Weighted cluster bounds for the spinless t–V model on a chain with triangles, four-rings and four sites per cell at n = 1/4

Spinless fermions move on an infinite one-dimensional lattice with sites A, B, C and D in each cell. Each cell's bonds, with the far end's cell offset in brackets, are of three types:
  α: A–B, A–D, B–D
  β: A–C, B–C, C–D
  γ: A–D(1), B–A(1), D–B(1)
Coordination numbers are 5 for A, B and D, and 3 for C.

  H = Σ_bonds [−t T_ij + V n_i n_j],

with T_ij = c†_i c_j + h.c. and n_i = c†_i c_i. Here t = 1 and V = 1.5. There are n = 1/4 fermions per site, or 1 per cell, and e is the ground-state energy per site. How well do clusters of 2 to 14 sites bound e from below?

Bounds are rounded outwards (lower ones down, upper ones up), and levels are rounded down unless marked “about”; a tiny safety margin can shift even round values. Unless stated otherwise, gaps and percentages come from the printed numbers.

Single bonds. Sharing each site's terms equally among its bonds writes H − μ Σ n_i, with μ = −5, as a sum of two-site operators h.
  α, 3 per cell (1 = A, 2 = B): h = −T_12 + 1.5 n_1 n_2 + (n_1 + n_2). With N = 0 to 2 fermions the lowest levels are 0, 0 and 3.5.
  β, 3 per cell (1 = A, 2 = C): h = −T_12 + 1.5 n_1 n_2 + n_1 + (5/3) n_2. The levels are 0, 4/3 − (1/3)√10 ≥ 0.2792 and 25/6.
  γ, 3 per cell (1 = A, 2 = D): the same h as α.
A cell has ⟨Σ n_i⟩ = 1, so e ≥ [3 × (0) + 3 × (0) + 3 × (0) − 5]/4 = −1.2500.

Upper bounds come from trial states. Uncorrelated sites, filled at random, have energy 27/128. A Hartree–Fock state with about equal densities on equivalent sites gives e ≤ −0.707915. Matrix-product states of bond dimension 16 and 40 give e ≤ −0.714446 and −0.714454. A gap is the distance from a lower bound to −0.714454, relative to the energy 27/128 + 0.714454 ≈ 0.925392 gained over the uncorrelated sites.

Anderson's clusters. Averaging a ground state over the lattice's symmetries keeps its energy and gives equivalent terms equal means. The equivalent sites are A ~ B ~ D. So if a cluster operator h has the same total coefficient, for each type of term, as one cell of H − μ Σ n_i, then 4e − μ = ⟨h⟩, which is at least the lowest level λ of h over all sectors of particle number. Each bound has its own best μ, and a cluster's means refer to a mixture of the lowest states of h with the right density. Several clusters (I, II, …) may share h, and then their λ add. In equal sharing, each of them counts once for every symmetric copy that it has per cell. The table gives the lower bound on e when each total is shared equally, and when the shares are optimized. Sites are named by position, so B1 is site B of cell 1.
row | sites | shape | bonds | largest sector | equal weights | optimized | gap | seconds
(a) | A0 B0 C0; A0 B0 A1 | triangle; path | 1α 2β; 1α 1γ | 3 | −1.229845 | −1.161438 | 48% | <0.1
(b) | A0 B0 C0; A0 C0 D1 | triangle; path | 1α 2β; 1β 1γ | 3 | −1.289690 | −1.161438 | 48% | <0.1
(c) | A0 B0 C0 A1 | triangle, one dangling site | 1α 2β 1γ | 6 | −1.234986 | −1.161438 | 48% | <0.1
(d) | A0 B0 C0 D0 A1 | four triangles, one dangling site | 3α 3β 1γ | 10 | −1.019361 | −0.927316 | 23% | <0.1
(e) | A0 B0 C0 D0 A1 B1 | four triangles, 4-ring | 4α 3β 2γ | 20 | −0.831620 | −0.806273 | 9.9% | <0.1
(f) | A0 A1 B1 C1 D1 B2 | four triangles, two dangling sites | 3α 3β 2γ | 20 | −0.909083 | −0.824626 | 12% | <0.1
(g) | A0 B0 C0 D0 A1 B1 D1 | five triangles, three 4-rings | 6α 3β 3γ | 35 | −0.751172 | −0.742273 | 3.0% | <0.1
(h) | A0 B0 A1 B1 C1 D1 B2 | four triangles, 4-ring, one dangling site | 4α 3β 3γ | 35 | −0.822311 | −0.782268 | 7.3% | 0.1
(i) | A0 B0 C0 D0 A1 B1 C1 D1 | eight triangles, three 4-rings | 6α 6β 3γ | 70 | −0.742273 | −0.742273 | 3.0% | <0.1
(j) | A0 B0 C0 D0 A1 B1 C1 D1 A2 | eight triangles, three 4-rings, one dangling site | 6α 6β 4γ | 126 | −0.767765 | −0.735743 | 2.3% | 0.4
(k) | A0 B0 D0 A1 B1 C1 D1 A2 B2 D2 | six triangles, six 4-rings | 9α 3β 6γ | 252 | −0.741465 | −0.718563 | 0.44% | 0.3
(l) | A0 B0 C0 D0 A1 B1 C1 D1 A2 B2 | eight triangles, four 4-rings | 7α 6β 5γ | 252 | −0.757712 | −0.728205 | 1.5% | 0.6
(m) | A0 B0 C0 D0 A1 B1 C1 D1 A2 B2 C2 D2 | twelve triangles, six 4-rings | 9α 9β 6γ | 924 | −0.729633 | −0.716735 | 0.25% | 0.7
(n) | A0 B0 D0 A1 B1 C1 D1 A2 B2 C2 D2 A3 B3 D3 | ten triangles, nine 4-rings | 12α 6β 9γ | 3432 | −0.732041 | −0.715262 | 0.087% | 2
(o) | A0 B0 C0 D0 A1 B1 C1 D1 A2 B2 C2 D2 A3 B3 | twelve triangles, seven 4-rings | 10α 9β 8γ | 3432 | −0.739856 | −0.716162 | 0.18% | 8
With equal weights (c), (j), (l), (n) and (o) each lose to some smaller cluster. Optimized, (k) with 10 sites beats every equal-weight row.

Number the sites as listed, from 1. Row (a) has bonds α 12, β 13 23 in I and α 12, γ 23 in II. Its optimized weights, at μ = −4.65, round to
  h on I = −0.96 T_12 − 3(T_13 + T_23)/2 + 1.5 n_1 n_2 + 4.5(n_1 n_3 + n_2 n_3)/2 + 3.86(n_1 + n_2)/2 + 4.65 n_3.
  h on II = −2.04 T_12 − 3 T_23 + 3 n_1 n_2 + 4.5 n_2 n_3 + 2.04 n_1 + 5.05 n_2 + 3 n_3.
With 0, 1, 2, … fermions the lowest levels are about 0.000, 0.002, 4.51, 14.51 on I; 0.000, 0.003, 3.27, 17.59 on II. The proved minima give e ≥ [−0.000001 − 0.000001 − 4.65]/4 ≥ −1.162501. A separate certificate, not shown, has less rounded coefficients, and its own minima over all particle numbers give −1.161438.

Row (d) has bonds α 12 14 24, β 13 23 34, γ 25. Its optimized weights, at μ = 0.04, round to
  h = −2.73(T_12 + T_24)/2 − 0.27 T_14 − 1.26(T_13 + T_34)/2 − 1.74 T_23 − 3 T_25 + 3.69(n_1 n_2 + n_2 n_4)/2 + 0.81 n_1 n_4 + 2.78(n_1 n_3 + n_3 n_4)/2 + 1.72 n_2 n_3 + 4.5 n_2 n_5 − 2.58(n_1 + n_4)/2 + 2 n_2 + 0.46 n_5 − 0.04 n_3.
The levels are about 0.00, −3.748, −3.754, −3.48, −0.23, 13.34. The proved minimum gives e ≥ [−3.753788 + 0.04]/4 = −0.928447. A separate certificate with less rounded coefficients gives −0.927316.

Row (e) has bonds α 12 14 24 56, β 13 23 34, γ 25 46. Its optimized weights, at μ = −0.04, round to
  h = −1.77(T_12 + T_14)/2 − 0.13 T_24 − 1.1 T_56 + 0.1 T_13 − 3.1(T_23 + T_34)/2 − 3(T_25 + T_46)/2 + 3(n_1 n_2 + n_1 n_4)/2 + 2.58 n_2 n_4 − 1.08 n_5 n_6 + 1.75 n_1 n_3 + 2.75(n_2 n_3 + n_3 n_4)/2 + 4.5(n_2 n_5 + n_4 n_6)/2 − 0.84 n_1 − 0.28(n_2 + n_4)/2 + 1.24(n_5 + n_6)/2 + 0.04 n_3.
The levels are about 0.00, −3.187, −3.186, −3.07, −1.59, 4.57, 13.66. The proved minimum gives e ≥ [−3.187456 − 0.04]/4 = −0.806864. A separate certificate with less rounded coefficients gives −0.806273.

Row (g) has bonds α 12 14 24 56 57 67, β 13 23 34, γ 17 25 46. In its certificate, at μ = 0.16, h is the sum over rows of the coefficient times the average of the operators.
operators | equal share | mean at equal shares (uncertified) | optimized coefficient, rounded
T_ij on α bonds, total −3:
  T_12, T_14, T_24 | 1/2 | 0.40 | −1.86
  T_56, T_57, T_67 | 1/2 | 0.47 | −1.14
n_i n_j on α bonds, total 4.5:
  n_1 n_2, n_1 n_4, n_2 n_4 | 1/2 | 0.00 | 3.47
  n_5 n_6, n_5 n_7, n_6 n_7 | 1/2 | 0.00 | 1.03
n_i on A, B and D, total −0.48:
  n_1, n_2, n_4 | 1/2 | 0.20 | −1.54
  n_5, n_6, n_7 | 1/2 | 0.24 | 1.06
The terms that leave no choice add −3(T_13 + T_23 + T_34)/3 − 3(T_17 + T_25 + T_46)/3 + 4.5(n_1 n_3 + n_2 n_3 + n_3 n_4)/3 + 4.5(n_1 n_7 + n_2 n_5 + n_4 n_6)/3 − 0.16 n_3.
The levels are about 0.00, −3.130, −3.128, −2.86, −1.78, 2.16, 7.03, 12.86. The proved minimum gives e ≥ [−3.130429 + 0.16]/4 ≥ −0.742608. A separate certificate with less rounded coefficients gives −0.742273. Equal weights let ⟨T_56⟩ exceed ⟨T_12⟩ by 0.07, and the optimum brings both to about 0.43.

Reweighting (g) gains 0.008899, or 24% of its gap at equal weights. By the unrounded bounds of separate runs, reweighting only n_i gives 93% of that gain, only T_ij gives 84% and only n_i n_j gives under 1%. Reweighting all but n_i gives 89%, all but T_ij gives over 99% and all but n_i n_j gives 95%.

The gap 0.027819 of (g) splits among the terms of H by the difference of their uncertified means:
term | coefficient per site | mean in the bound | in the best trial state | part of the gap
T_ij on α bonds | −0.75 | 0.4273 | 0.4395 | −0.009
T_ij on β bonds | −0.75 | 0.5029 | 0.5205 | −0.013
T_ij on γ bonds | −0.75 | 0.1155 | 0.0569 | 0.044
n_i n_j on α bonds | 1.125 | 0.0000 | 0.00003 | 0.00003
n_i n_j on β bonds | 1.125 | 0.0106 | 0.0053 | −0.006
n_i n_j on γ bonds | 1.125 | 0.0268 | 0.0376 | 0.012

Result: −0.715262 ≤ e ≤ −0.714454, a gap of 0.087%. The lower bound comes from row (n), by a separate certificate that is not shown.